A two-dimensional donor in a disc with a magnetic field and a flux line: hypervirial bounds

In effective atomic units, H = ½(−i∇ + A)² − 1/r acts in the 2D continuum region r < 2, with ψ = 0 at r = 2. The vector potential A_φ = r + (1/3)/r describes a uniform field B = 2 and a line of 1/3 flux quanta at the centre. States go as e^(imφ). The wave function is regular at r = 0. Use moments of the density to locate E, the lowest level with m = 0, and its force on the wall at r = R = 2, meaning −∂E/∂R at fixed potential. Levels are counted within that sector.

Bounds, including intermediate ones, are rounded outwards (lower ones down, upper ones up), and the e at which the search starts is rounded down. Gaps come from the printed numbers.

Here ½(m/r + A_φ)² = (1/18)/r² + 1/3 + ½r², so the kinetic energy has angular momentum 1/3. With r = 2x and e = 8E, u = √r × (radial function) obeys −u″ + Qu = eu, where Q = −(5/36)/x² − 4/x + 8/3 + 16x². Let ∫u² dx = 1 and w = u′(1)². For g(0) = 0, the commutator with g∂ + ∂g gives ⟨Dg⟩ = g(1)w, where Dg = ½g‴ + 2(e − Q)g′ − Q′g. So
  g = x: w = 2e + 4⟨1/x⟩ − 16/3 − 64⟨x²⟩
  g = x²: w = 4e⟨x⟩ + (5/18)⟨1/x⟩ + 12 − (32/3)⟨x⟩ − 96⟨x³⟩
  g = x³: w = 6e⟨x²⟩ + 32/9 + 20⟨x⟩ − 16⟨x²⟩ − 128⟨x⁴⟩
  g = x⁴: w = 8e⟨x³⟩ + (77/6)⟨x⟩ + 28⟨x²⟩ − (64/3)⟨x³⟩ − 160⟨x⁵⟩
  g = x⁵: w = 10e⟨x⁴⟩ + (280/9)⟨x²⟩ + 36⟨x³⟩ − (80/3)⟨x⁴⟩ − 192⟨x⁶⟩
  g = x⁶: w = 12e⟨x⁵⟩ + (1105/18)⟨x³⟩ + 44⟨x⁴⟩ − 32⟨x⁵⟩ − 224⟨x⁷⟩
  g = x⁷: w = 14e⟨x⁶⟩ + (320/3)⟨x⁴⟩ + 52⟨x⁵⟩ − (112/3)⟨x⁶⟩ − 256⟨x⁸⟩
If Dg > 0 inside and g(1) ≤ 0, the two sides have opposite signs, so no level has that e. Dg is linear in e, so checking two energies excludes all between. The windows below are placed knowing the levels, from local-energy bounds.

The terms 1/3 + ½r² are at least 1/3. Removing the wall at r = 2 lowers every level, to the Coulomb level n = 1/3 + 1/2 = 5/6, so E ≥ −1²/(2·(5/6)²) + 1/3 ≥ −0.3867. The search therefore starts at e = −4.

g = 4x − 40x² + 113x³ − 151x⁴ + 100x⁵ − 27x⁶ has g(1) = −1 and
  x·Dg = e(8x − 160x² + 678x³ − 1208x⁴ + 1000x⁵ − 324x⁶) + 44/9 − (896/9)x + (4493/6)x² − (28628/9)x³ + (54023/6)x⁴ − (54956/3)x⁵ + 25024x⁶ − 19200x⁷ + 6048x⁸.
At e = −4 that is 44/9 − (1184/9)x + (8333/6)x² − (53036/9)x³ + (83015/6)x⁴ − (66956/3)x⁵ + 26320x⁶ − 19200x⁷ + 6048x⁸, which stays above 0.73 on 0 < x < 1, coming closest near x = 0.08.
At e = −1 that is 44/9 − (968/9)x + (5453/6)x² − (34730/9)x³ + (61271/6)x⁴ − (57956/3)x⁵ + 25348x⁶ − 19200x⁷ + 6048x⁸, which stays above 0.053 on 0 < x < 1, coming closest near x = 0.46.
This excludes −4 ≤ e ≤ −1.

g = 7x − 95x² + 318x³ − 515x⁴ + 464x⁵ − 230x⁶ + 51x⁷ has g(1) = 0 and
  x·Dg = e(14x − 380x² + 1908x³ − 4120x⁴ + 4640x⁵ − 2760x⁶ + 714x⁷) + 29/18 − (140/3)x + (4585/6)x² − (49684/9)x³ + (204221/9)x⁴ − (173272/3)x⁵ + 92412x⁶ − 90992x⁷ + 51520x⁸ − 13056x⁹.
At e = −1 that is 29/18 − (182/3)x + (6865/6)x² − (66856/9)x³ + (241301/9)x⁴ − (187192/3)x⁵ + 95172x⁶ − 91706x⁷ + 51520x⁸ − 13056x⁹, which stays above 0.55 on 0 < x < 1, coming closest near x = 1.
At e = 0.5 that is 29/18 − (119/3)x + (3445/6)x² − (41098/9)x³ + (185681/9)x⁴ − (166312/3)x⁵ + 91032x⁶ − 90635x⁷ + 51520x⁸ − 13056x⁹, which stays above 0.11 on 0 < x < 1, coming closest near x = 0.26.
This excludes −1 ≤ e ≤ 0.5.

Local-energy bounds show that the lowest level is the only one between e = 0.5 and 16, with the next Δ ≈ 29.1 higher. For each degree of g, linear programs extend chains of excluded windows inwards from those two values until the steps become small, each aimed part of the way to the known level and checked exactly. On what is left, any g with g(1) = 1 puts w between the extremes of Dg.
degree | new windows | e ≥ | e ≤ | gap/Δ | w ≥ | w ≤ | seconds
4 | 0 | 0 | 16 | 0.55 | – | – | 0.05
6 | 0 | 0 | 16 | 0.55 | – | – | 0.06
8 | 9 | 1.2 | 11.1 | 0.34 | 3 | 14 | 0.2
10 | 7 | 1.2 | 10.7 | 0.33 | 3.5 | 13.1 | 0.3
12 | 14 | 1.2 | 10.3 | 0.31 | 3.6 | 12.7 | 0.6
14 | 3 | 1.2 | 10.3 | 0.31 | 3.6 | 12.7 | 0.3
16 | 5 | 1.2 | 10.3 | 0.31 | 3.6 | 12.7 | 0.4
The best of these give 0.1 ≤ E ≤ 1.3, and the force w/(2R³) = w/16 lies between 0.22 and 0.80.

The eigenfunction has e ≈ 1.299, ⟨1/x⟩ ≈ 4.0692, ⟨x⟩ ≈ 0.35306 and ⟨x²⟩ ≈ 0.15512 (uncertified), so the first relation reads w ≈ 2.598 + 16.277 − 5.333 − 9.928 ≈ 3.61.